13 repelling beads joined by 18 springs

Classical beads a to m move in three dimensions. Each of the springs ab, ad, af, bc, bg, cd, de, ef, eg, gh, gk, hi, hm, ij, il, jk, jm, kl has the energy r²/2, and each of the 78 pairs of beads adds 1/r, r being their distance. Springs can cross. Enclose the lowest energy E₀.

Bounds are rounded outwards (lower ones down, upper ones up), the best c down, and energies in other dimensions up. Unless stated otherwise, gaps come from the printed bounds, and shares of the gap are rounded so that they add up.

For any w > 0, 1/r ≥ m(w) − wr²/2 with m = (3/2)w^(1/3), and equality at w = 1/r³. Giving each pair a weight w leaves Σ m(w) plus a quadratic form in the positions, with the matrix Ω = L − L(w), where L is the springs' graph Laplacian and L(w) that of the weights. So Ω ⪰ 0 proves E₀ ≥ Σ m(w).

Equal weights. The degrees are 3, 3, 2, 3, 3, 2, 4, 3, 3, 3, 3, 2, 2, and det(λ − L) = λ(λ − 3)²(λ² − 4λ + 1)(λ² − 8λ + 13)(λ³ − 9λ² + 23λ − 17)². Its lowest nonzero root, 0.26795, must cover the eigenvalue 13w of L(w), so w = 0.02061 (rounded down) and E₀ ≥ 32.07.

Paths. There are 18, 26, 18, 16 pairs at graph distances D = 1, 2, 3, 4. Try w = c/D³. By Cauchy–Schwarz a pair's r² is at most D times the sum of r² along a shortest path, so it loads each spring there by c/D², shared equally among such paths. The loads, divided by c, are
bg eg gh gk: 1 + 5/4 + 8/9 + 8/16 = 3.6389
ab de hi jk: 1 + 3/4 + (7/3)/9 + 4/16 = 2.2593
bc ef hm kl: 1 + 2/4 + (7/3)/9 + 4/16 = 2.0093
af cd il jm: 1 + 2/4 + (2/3)/9 = 1.5741
ad ij: 1 + 2/4 + (1/3)/9 = 1.537
Loads up to 1 keep Ω ⪰ 0, so c ≈ 0.2748. The unrounded c gives m ≈ 0.9752, 0.4876, 0.3251, 0.2438 and E₀ ≥ 39.98. Testing Ω directly allows c = 0.3541, for 43.50.

Free weights. E is convex in the Gram matrix of the beads, so its minimum in 12 dimensions is easy to find, and its unrounded distances give the best w, here rounded down.
pairs | D | r | w | m | r in 3D
ab de hi jk | 1 | 1.397 | 0.366 | 1.07296 | 1.40
ad ij | 1 | 1.106 | 0.739 | 1.35614 | 1.10
af cd il jm | 1 | 1.186 | 0.599 | 1.26445 | 1.19
bc ef hm kl | 1 | 1.272 | 0.485 | 1.17852 | 1.27
bg eg gh gk | 1 | 1.677 | 0.212 | 0.89441 | 1.68
ac df im jl | 2 | 1.676 | 0.212 | 0.89441 | 1.67
ae bd hj ik | 2 | 1.504 | 0.294 | 0.99741 | 1.50
ag dg gi gj | 2 | 2.627 | 0.0551 | 0.57079 | 2.63
be hk | 2 | 1.574 | 0.256 | 0.95244 | 1.57
bf ce hl km | 2 | 2.213 | 0.0922 | 0.67764 | 2.21
bh bk eh ek | 2 | 3.164 | 0.0315 | 0.47373 | 3.17
cg fg gl gm | 2 | 2.754 | 0.0478 | 0.54438 | 2.76
ah ak bi bj dh dk ei ej | 3 | 4.161 | 0.0138 | 0.35979 | 4.06–4.27
bl bm ch ck el em fh fk | 3 | 4.187 | 0.0136 | 0.35804 | 4.03–4.34
cf lm | 3 | 2.666 | 0.0527 | 0.56238 | 2.66
ai aj di dj | 4 | 5.195 | 0.00713 | 0.28871 | 5.20
al am ci cj dl dm fi fj | 4 | 5.182 | 0.00718 | 0.28938 | 5.06–5.31
cl cm fl fm | 4 | 5.175 | 0.00721 | 0.28978 | 5.18
Ω has the diagonal 0.679, 1.177, 0.455, 0.679, 1.177, 0.455, 2.74, 1.177, 0.679, 0.679, 1.177, 0.455, 0.455, and exact elimination finds only the positive pivots 0.679, 0.585, 0.217, 0.181, 0.009, 0.004, 0.455, 0.471, 0.192, 0.03, 0.007, 0.001. So E₀ ≥ 50.388. Weights of 14 digits (0.02 s) give 50.4110, and with the best of 150 descents in 3D,
50.4110 ≤ E₀ ≤ 50.4182.

Relative to the upper bound, the gap is 36% with equal weights, 21% with paths, 14% with the best c and 0.014% with free weights. The relaxed optimum spans 5 dimensions (numerically), with Σx² = 58.4, 4.48, 4.48, 0.921, 0.921 along its principal axes. The trial has Σx² = 58.5, 5.39, 5.39. Of the gap, from unrounded values, 0.2% is the quadratic form Ω, and the tangents lose 99.8%, led by the rows of bl (55.7%), ah (24.7%) and al (18.9%). The best energies found in 1D (63.6578) and in 2D (51.0848) obey the same bound.